Delsarte–Yudin and Cohn–Woo three-point bounds for 28 axes on ℝP¹¹ with the Gaussian core exp(−3r²)

N = 28 undirected axes in ℝ¹² act as classical particles. Two at an angle θ have the distance r = sin θ. The energy E sums exp(−3r²) over all 378 pairs, and E₀ is its minimum.

Bounds are rounded outwards (lower ones down, upper ones up). The percentages that pairs and triples leave or close come from the printed bounds.

With t = cos²θ, a pair has f(t) = exp(3t − 3). The zonal polynomials of ℝP¹¹ are P₁ = (12t − 1)/11, P₂ = (224t² − 84t + 3)/143, P₃ = (384t³ − 288t² + 48t − 1)/143, P₄ = (12672t⁴ − 14784t³ + 5040t² − 504t + 7)/2431, … By the addition theorem, each structure factor S_k = 1 + (1/14) Σ_pairs P_k(t) is a sum of squares. For h = Σ c_k P_k,
E = 392 c₀ − 14 h(1) + Σ_pairs (f − h) + 14 Σ_(k≥1) c_k S_k,
so E₀ ≥ 392 c₀ − 14 h(1) if h ≤ f and c₁, c₂, … ≥ 0.

Where should h touch f? The uniform moments are ⟨t^j⟩ = 1/12, 1/56, … If S₁ to S_m vanished, a particle's 27 partners would have Σ t^j = 28⟨t^j⟩ − 1 = 4/3, −1/2, … up to j = m. Rule m, the Gauss or Radau quadrature for these sums, puts w partners at each root t of a polynomial. As f's derivatives are nonnegative, its Hermite interpolant there is an h ≤ f. Each has c_k ≥ 0, and proves E₀ ≥ 14 Σ w f. The last column is the rule's own 1 + Σ w P_(m+1)(t), which no real configuration can make negative. All entries are calculated from the unrounded t and w.
m | polynomial | t (w) | f(t) | lower bound | S_(m+1)
1 | 81t − 4 | 0.049 (27) | 0.05774 | 21.8246 | 0.89
At m = 2, the rule has a root outside (0, 1). Rule 1 has S₃ = 1.1, S₄ = 0.92, S₅ = 1.0, S₆ = 0.98, S₇ = 1.0, and nothing negative up to k = 12, so by duality those degrees add nothing.

The tangent at t = 0.05 is, to 6 decimals,
h = 0.057844 + 0.173533(t − 0.05)
= 0.049168 + 0.173533t
= 0.063629 + 0.159072 P₁.
Here f − h = (t − 0.05)² f⁽²⁾(ξ)/2 ≥ 0, h(1) = 0.222701 and E₀ ≥ 21.824.

Rule 1 needs equiangular axes with Σ_z (x·z)(z·y) = (7/3) x·y. Among the 26 triangles on a pair, positive minus negative products of cosines would number (1/3)/√t = 1.5, so 13.75 would be positive, which isn't an integer. About one particle, each of its partners would see others at azimuthal cosines 0.182 (×13.75), −0.286 (×12.25), so (from the unrounded values) their structure factors on S¹⁰ would start 0, 0, 1.04, 0.86, 1.09, 1.15.

For three distinct particles x, y, z let u = x·y, v = x·z, p = y·z − uv and q = (1 − u²)(1 − v²). The zonal polynomials of the azimuths about x become Q₀ = 1, Q₁ = p, Q₂ = (11p² − q)/10, Q₃ = (13p³ − 3pq)/10, Q₄ = (65p⁴ − 26p²q + q²)/40, Q₅ = (17p⁵ − 10p³q + pq²)/8, … Averaged over triples, for i, j of the parity of k, M_k[i, j] = 26⟨u^i v^j Q_k⟩ + ⟨u^(i+j) (1 − u²)^k⟩ is positive semidefinite, by the same addition theorem, and the Gram determinant requires q ≥ p². A semidefinite program adds this up to total degree D, and interval arithmetic verifies its bound (D = 20 lost precision and is left out).
D | moments | nearest shells t (w) with w > 0.06, uncertified | lower bound | seconds
8 | 14 | 0.05 (27) | no gain | 0.3
12 | 33 | 0.05 (27) | no gain | 0.9
16 | 63 | 0.05 (27) | no gain | 2.0

The best of 1000 numerical descents has, numerically, 28 inequivalent sites, with t from 0 to 0.083. Its verified energy gives 21.8246 ≤ E₀ ≤ 21.8505. Random positions average 25.696, so the correlation energy (the amount that the upper bound saves) is 3.846. Pairs alone leave 0.67% of the correlation energy. Triples close 0% of that at D = 8, 0% at D = 12 and 0% at D = 16, leaving 0.67%.